A particle in a polyiamond of 38 triangles

·· ·· ·· ▲A ▼B ▲C ·· ·· ·· ··
·· ▼D ▲E ▼F ▲G ▼H ▲I ·· ·· ··
▼J ▲K ▼L ▲M ▼N ▲O ▼P ▲Q ·· ··
▲R ▼S ▲T ▼U ▲V ▼W ▲X ▼Y ▲Z ▼a
▼b ▲c ▼d ▲e ▼f ·· ▼g ▲h ▼i ··
▲j ▼k ▲l ·· ·· ·· ·· ·· ·· ··

These equilateral triangles of side 1 are joined along their common edges. Bound the lowest eigenvalue λ₁ of the continuum −∇² with hard walls. Then enclose the next levels.

Bounds are rounded outwards (lower ones down, upper ones up), and the tabulated levels μ are rounded down. Gaps and ratios come from the printed bounds.

The area is 19√3/2, so Faber–Krahn gives λ₁ ≥ 1.104. Along the three lattice directions, chord lengths ℓ are at most (6, 5, 4) in N and U; (5, 5, 4) in W; (6, 4, 4) in M. Each chord costs at least π²/ℓ², |∇ψ|² is 2/3 of the three squared derivatives' sum, and no triangle, listed or not, has a smaller Σ1/ℓ² than the first, so λ₁ ≥ (2π²/3)(1/36 + 1/25 + 1/16) ≥ 0.8571.

Crouzeix–Raviart functions are linear on each triangle and match only at edge midpoints. Their lowest level μ obeys μu = 16u − 4s, where s sums u over the other edges of an edge's two triangles. By Collatz–Wielandt, the largest s/u for any positive u on the 46 inner edges bounds μ from below:

edge | u | s | s/u ≤
AB | 12 | 33 + 11 = 44 | 3.667
AF | 33 | 12 + 50 + 58 = 120 | 3.637
BC | 11 | 12 + 26 = 38 | 3.455
CH | 26 | 11 + 52 + 31 = 94 | 3.616
DE | 30 | 50 + 60 = 110 | 3.667
EF | 50 | 33 + 30 + 60 + 58 = 181 | 3.620
EL | 60 | 30 + 50 + 60 + 80 = 220 | 3.667
FG | 58 | 33 + 50 + 52 + 76 = 211 | 3.638
GH | 52 | 26 + 58 + 76 + 31 = 191 | 3.674
GN | 76 | 58 + 52 + 88 + 81 = 279 | 3.672
HI | 31 | 26 + 52 + 34 = 112 | 3.613
IP | 34 | 31 + 60 + 33 = 124 | 3.648
JK | 30 | 60 + 49 = 109 | 3.634
KL | 60 | 60 + 30 + 49 + 80 = 219 | 3.650
KS | 49 | 30 + 60 + 33 + 57 = 180 | 3.674
LM | 80 | 60 + 60 + 88 + 86 = 294 | 3.675
MN | 88 | 76 + 80 + 86 + 81 = 323 | 3.671
MU | 86 | 80 + 88 + 74 + 74 = 316 | 3.675
NO | 81 | 76 + 88 + 60 + 72 = 296 | 3.655
OP | 60 | 34 + 81 + 72 + 33 = 220 | 3.667
OW | 72 | 81 + 60 + 67 + 56 = 264 | 3.667
PQ | 33 | 34 + 60 + 26 = 120 | 3.637
QY | 26 | 33 + 37 + 23 = 93 | 3.577
RS | 33 | 49 + 14 + 57 = 120 | 3.637
Rb | 14 | 33 + 18 = 51 | 3.643
ST | 57 | 49 + 33 + 74 + 53 = 209 | 3.667
TU | 74 | 86 + 57 + 53 + 74 = 270 | 3.649
Td | 53 | 57 + 74 + 33 + 29 = 193 | 3.642
UV | 74 | 86 + 74 + 67 + 44 = 271 | 3.663
VW | 67 | 72 + 74 + 44 + 56 = 246 | 3.672
Vf | 44 | 74 + 67 + 20 = 161 | 3.660
WX | 56 | 72 + 67 + 37 + 29 = 205 | 3.661
XY | 37 | 26 + 56 + 29 + 23 = 134 | 3.622
Xg | 29 | 56 + 37 + 10 = 103 | 3.552
YZ | 23 | 26 + 37 + 10 + 11 = 84 | 3.653
Za | 10 | 23 + 11 = 34 | 3.400
Zi | 11 | 23 + 10 + 6 = 39 | 3.546
bc | 18 | 14 + 33 + 18 = 65 | 3.612
cd | 33 | 53 + 18 + 18 + 29 = 118 | 3.576
ck | 18 | 18 + 33 + 7 + 7 = 65 | 3.612
de | 29 | 53 + 33 + 20 = 106 | 3.656
ef | 20 | 44 + 29 = 73 | 3.650
gh | 10 | 29 + 6 = 35 | 3.500
hi | 6 | 11 + 10 = 21 | 3.500
jk | 7 | 18 + 7 = 25 | 3.572
kl | 7 | 18 + 7 = 25 | 3.572

So μ ≥ 16 − 4×147/40 = 13/10, from LM. Liu's bound 1/λ₁ ≤ 1/μ + (0.1893h)² allows for what such functions miss on triangles of side h. With h = 1 it gives λ₁ ≥ 1.242. From above, take a continuous piecewise linear ψ with these values on the lattice with h = 1/2, where dots lie on the wall:

                 ·   ·   ·
               ·   3   3   ·
     ·   ·   ·   6   8   6   ·
       ·   3   9  12  12   7   ·
 ·   ·   ·  10  15  17  14   8   ·
   ·   3  10  16  19  18  13   7   ·
     ·   8  15  18  18  15  10   5   ·   ·   ·
   ·   6  11  15  15  12   9   6   3   1   ·
 ·   3   7  10  11   8   ·   4   3   2   ·
   ·   3   5   6   5   ·   ·   1   1   ·
     ·   2   ·   ·   ·       ·   ·   ·
   ·   0   0   ·
 ·   ·   ·   ·   ·

With Σψ² = 5361 and Σψψ′ = 14413 over neighbouring pairs, λ₁ ≤ 32(16083 − 14413)/(16083 + 14413) ≤ 1.753. On finer meshes, the same two methods give:

h | edges | μ | lower | upper | gap/upper | time
1/2 | 206 | 1.5145 | 1.494 | 1.740 | 14% | 20 ms
1/4 | 868 | 1.571 | 1.565 | 1.657 | 5.6% | 30 ms
1/8 | 3560 | 1.594 | 1.592 | 1.628 | 2.2% | 90 ms
1/16 | 14416 | 1.6035 | 1.603 | 1.618 | 0.93% | 1.5 s (also bounding λ₂ to λ₉)

The finest mesh also proves λ₂ ≥ ρ = 3.29. For a normalized trial state u of energy Λ < ρ and a field σ with div σ = −Λu, let η² = ∫|σ − ∇u|². Lehmann–Goerisch gives 1/λ₁ ≤ 1/Λ + ρη²/(Λ²(ρ − Λ)).

degree | triangles | η² | lower | upper Λ | gap/upper | time
2 | 152 | 0.0262 | 1.578 | 1.629 | 3.1% | 10 ms
4 | 152 | 0.0067 | 1.601 | 1.615 | 0.87% | 20 ms
2 | 300, graded | 0.0035 | 1.6063 | 1.61322 | 0.43% | 20 ms
4 | 448, graded | 3.132×10⁻⁵ | 1.610099 | 1.61016133 | 0.0039% | 60 ms

With λ₆ ≥ 7.31 and five trial states of degree 4, the matrix form of the same bound gives:

level | Liu, h = 1/16 | lower | upper | upper over λ₁'s
2 | 3.299 | 3.30734 | 3.30746 | 2.05
3 | 3.924 | 3.94157 | 3.94187 | 2.45
4 | 5.785 | 5.80404 | 5.80462 | 3.60
5 | 5.914 | 5.93825 | 5.93914 | 3.69